Width of the second band of the optical lattice 2 cos 2x

An atom on the infinite line has H = −d²/dx² + V with V = 2 cos 2x, of period π, in recoil units. Bound the width of band 2, counting the lowest as 1.

Bounds are rounded outwards (lower ones down, upper ones up). Percentages, and bounds on the width for this V, come from the printed numbers.

V is even, so by Floquet theory gap n lies between the levels aₙ and bₙ that grow out of cos nx and sin nx. Band 2 runs from max(a₁, b₁) to min(a₂, b₂), and bounding all four as below shows that these are a₁ and b₂. Adding the amplitudes gives V ≥ v = −2.

a₁ is the lowest level among cos x, cos 3x, cos 5x, …, where
V cos x = cos x + cos 3x
V cos 3x = cos x + cos 5x
V cos 5x = cos 3x + cos 7x
Twice the mean of f(H − E)g, for f and g up to cos 5x, is the matrix

  [2 − E, 1, 0]
  [1, 9 − E, 1]
  [0, 1, 25 − E]

At E = 1.86 its pivots in Gaussian elimination (exact in sign) are 0.140, −0.00286 and 373. As one is negative, min–max gives a₁ < 1.86. On the omitted waves H − E ≥ q² + v − E, where q ≥ 7 is the wave number. So the Schur complement is at least the matrix minus Σ uuᵀ/(q² + v − E), with u each wave's column of couplings. For the lower bound take E = 1.859:

omitted | u | denominator
cos 7x | (0, 0, 1) | 49 − 2 − 1.859 = 45.141

The entries that change are
(3, 3): 23.141 − 1/45.141 ≈ 23.1188

The pivots become 0.141, 0.0488 and 2.63. As none is negative, a₁ ≥ 1.859.

b₂ is the lowest level among sin 2x, sin 4x, sin 6x, …, where
V sin 2x = sin 4x
V sin 4x = sin 2x + sin 6x
V sin 6x = sin 4x + sin 8x
Up to sin 6x the matrix is

  [4 − E, 1, 0]
  [1, 16 − E, 1]
  [0, 1, 36 − E]

At E = 3.918 its pivots are 0.0820, −0.113 and 40.9. As one is negative, b₂ < 3.918. For the lower bound take E = 3.917:

omitted | u | denominator
sin 8x | (0, 0, 1) | 64 − 2 − 3.917 = 58.083

The entries that change are
(3, 3): 32.083 − 1/58.083 ≈ 32.0658

The pivots become 0.0830, 0.0348 and 3.34. As none is negative, b₂ ≥ 3.917.

So 2.057 ≤ b₂ − a₁ ≤ 2.059. With other numbers of waves in each sector:

waves | a₁ | b₂ | uncertainty/width | time
1 | [1.80, 2.01] | [3.900, 4.001] | 15% | 2 ms
2 | [1.85902, 1.85995] | [3.91701, 3.91724] | 0.056% | 2 ms
3 | [1.85910803, 1.85910885] | [3.91702476, 3.91702489] | 4.6×10⁻⁵% | 2 ms

The width therefore lies in [2.05791591, 2.05791686], about 69% of the free value 4 − 1.

A band's Wannier function is centred on x = 0 if its two edges have the same parity, and on π/2 otherwise (Kohn, Zak). Certified with up to 24 waves, and rounded outwards:

band | bottom | top | centre
1 | a₀ ≥ −0.45514 | b₁ ≤ −0.11024 | π/2
2 | a₁ ≥ 1.85910 | b₂ ≤ 3.91703 | π/2
3 | a₂ ≥ 4.37130 | b₃ ≤ 9.04774 | π/2
4 | a₃ ≥ 9.07836 | b₄ ≤ 16.03298 | π/2

Changing one amplitude:

amplitude of cos 2x | width of band 2
0.5 | [2.75, 2.76]
1 | [2.51, 2.52]
2 | [2.05, 2.06]
4 | [1.29, 1.30]